Ground-state phase diagram of the Ising model on the maple-leaf lattice

The infinite maple-leaf lattice consists of the integer points (x, y) with x + 3y not divisible by 7, with metric R² = x² + xy + y². Each site has a spin σ = ±1, and H = Σ J σᵢσⱼ, counting each pair once, with couplings labelled by symmetry class.

class | R² | example | pairs per site
1 | 1 | (1,0) to (2,0) | 1
1′ | 1 | (1,0) to (0,1) | 1
1″ | 1 | (0,1) to (1,1) | 1/2
3′ | 4 | (0,1) to (2,1) | 1

Bound the ground-state energy per site, E₀, for all real J₁, J₁′, J₁″ and J₃′.

With spatial averages C = ⟨σᵢσⱼ⟩, the energy per site is E = J₁C₁ + J₁′C₁′ + (1/2)J₁″C₁″ + J₃′C₃′. An inequality that holds in every state of a small cluster can be averaged over all the cluster's symmetry images. That makes it a linear constraint on these moments in any configuration, periodic or not. Below, a, b, c, … are the values on a cluster's sites, in order, and brackets give the classes of their pairs.

On the equilateral triangle a (1,0), b (0,1), c (1,1) [ac in class 1; ab in 1′; bc in 1″], ⟨(b+c−a)²⟩ = 3 − 2C₁ − 2C₁′ + 2C₁″ ≥ 1, as the sum is odd, so L₁ = 1 − C₁ − C₁′ + C₁″ ≥ 0.
On the sites of L₁, (a+b−c)² ≥ 1 gives L₂ = 1 − C₁ + C₁′ − C₁″ ≥ 0.
On the straight row a (0,1), b (1,1), c (2,1) [bc in 1′; ab in 1″; ac in 3′], (a−b+c)² ≥ 1 gives L₃ = 1 − C₁′ − C₁″ + C₃′ ≥ 0.
On the sites of L₃, (a+b−c)² ≥ 1 gives L₄ = 1 − C₁′ + C₁″ − C₃′ ≥ 0.
On (2,−1), (0,1), (2,1) [all pairs in class 3′], (a+b+c)² ≥ 1 gives L₅ = 1 + 3C₃′ ≥ 0.
On the sites of L₃, (b+c−a)² ≥ 1 gives L₆ = 1 + C₁′ − C₁″ − C₃′ ≥ 0.
On the sites of L₃, (a+b+c)² ≥ 1 gives L₇ = 1 + C₁′ + C₁″ + C₃′ ≥ 0.
On the sites of L₁, (a−b+c)² ≥ 1 gives L₈ = 1 + C₁ − C₁′ − C₁″ ≥ 0.
On the sites of L₁, (a+b+c)² ≥ 1 gives L₉ = 1 + C₁ + C₁′ + C₁″ ≥ 0.
On (1,0), (2,0), (1,1) [all pairs in class 1], (a+b+c)² ≥ 1 gives L₁₀ = 1 + 3C₁ ≥ 0.

These enclose a polytope with 10 vertices. As E is linear, its least value at a vertex bounds E₀ from below.

vertex | k with Lₖ = 0 | C₁ | C₁′ | C₁″ | C₃′ | E
I | 1, 2, 3, 4, 6, 8 | 1 | 1 | 1 | 1 | (2J₁ + 2J₁′ + J₁″ + 2J₃′)/2
II | 1, 2, 4, 6, 7, 9 | 1 | −1 | −1 | 1 | (2J₁ − 2J₁′ − J₁″ + 2J₃′)/2
III | 1, 4, 5, 7, 9, 10 | −1/3 | 1/3 | −1 | −1/3 | (2J₁′ − 2J₁ − 3J₁″ − 2J₃′)/6
IV | 2, 3, 5, 6, 8, 10 | −1/3 | −1/3 | 1 | −1/3 | (3J₁″ − 2J₁ − 2J₁′ − 2J₃′)/6
V | 1, 2, 3, 5 | 1 | 1/3 | 1/3 | −1/3 | (6J₁ + 2J₁′ + J₁″ − 2J₃′)/6
VI | 1, 2, 5, 7 | 1 | −1/3 | −1/3 | −1/3 | (6J₁ − 2J₁′ − J₁″ − 2J₃′)/6
VII | 1, 3, 4, 5, 8, 10 | −1/3 | 1 | −1/3 | −1/3 | (6J₁′ − 2J₁ − J₁″ − 2J₃′)/6
VIII | 4, 6, 8, 10 | −1/3 | 1/3 | 1/3 | 1 | (2J₁′ + J₁″ + 6J₃′ − 2J₁)/6
IX | 4, 6, 9, 10 | −1/3 | −1/3 | −1/3 | 1 | (6J₃′ − 2J₁ − 2J₁′ − J₁″)/6
X | 2, 5, 6, 7, 9, 10 | −1/3 | −1 | 1/3 | −1/3 | (J₁″ − 2J₁ − 6J₁′ − 2J₃′)/6

Periodic structures realize these:
I: σ = +1 everywhere.
II: σ = −1 only where 2x − y ≡ 1, 2, 4 mod 7 (6-site cell).
III: σ = −1 only where 2x − y ≡ 4, 5, 6 mod 7 (6-site cell).
IV: σ = +1 only where 2x − y ≡ 3, 4 mod 7 (6-site cell).
V: σ = −1 only where 2x − y ≡ 1, 2, 3, 4, 5, 6 mod 14 (12-site cell).
VI: σ = −1 only where 2x − y ≡ 1, 2, 4, 10, 12, 13 mod 14 (12-site cell).
VII: σ = −1 only where 2x − y ≡ 1, 2, 3, 11, 12, 13 mod 14 (12-site cell).
VIII: σ = −1 only where 2x − y ≡ 1, 6, 9, 10, 11, 12 mod 14 (12-site cell).
IX: σ = −1 only where y ≡ 0 mod 2 (12-site cell).
X: σ = −1 only where 2x − y ≡ 1, 2, 5, 6, 10, 11 mod 14 (12-site cell).

As all 10 are realized, the bound is always exact. A realized vertex is a ground state wherever no adjacent vertex (in brackets) is lower, for example:
VIII: 4J₁ + 2J₁′ + J₁″ ≥ 0 (I), J₁″ ≥ 2J₁′ + 4J₃′ (IV), 2J₁′ ≥ J₁″ + 4J₃′ (VII), 2J₁′ + J₁″ ≤ 0 (IX).
IX: 4J₁ ≥ 2J₁′ + J₁″ (II), 2J₁′ ≥ J₁″ + 4J₃′ (III), 2J₁′ + J₁″ ≥ 0 (VIII), J₁″ ≥ 2J₁′ + 4J₃′ (X).
X: 2J₁ + 2J₃′ ≥ J₁″ (II), 2J₁′ ≥ J₁″ (III), 2J₁′ + J₁″ ≥ 0 (IV), 4J₁ + 2J₁′ ≥ J₁″ (VI), 2J₁′ + 4J₃′ ≥ J₁″ (IX).

The last table starts from the box in which each moment has its own range, and admits the Lₖ by cluster size. It counts the region's vertices and those that a structure realizes. The searches whose results were kept took 0.4 s.

inequalities | vertices | realized | relative volume
none | 16 | 2 | 10.1
up to 3 sites | 10 | 10 | 1.00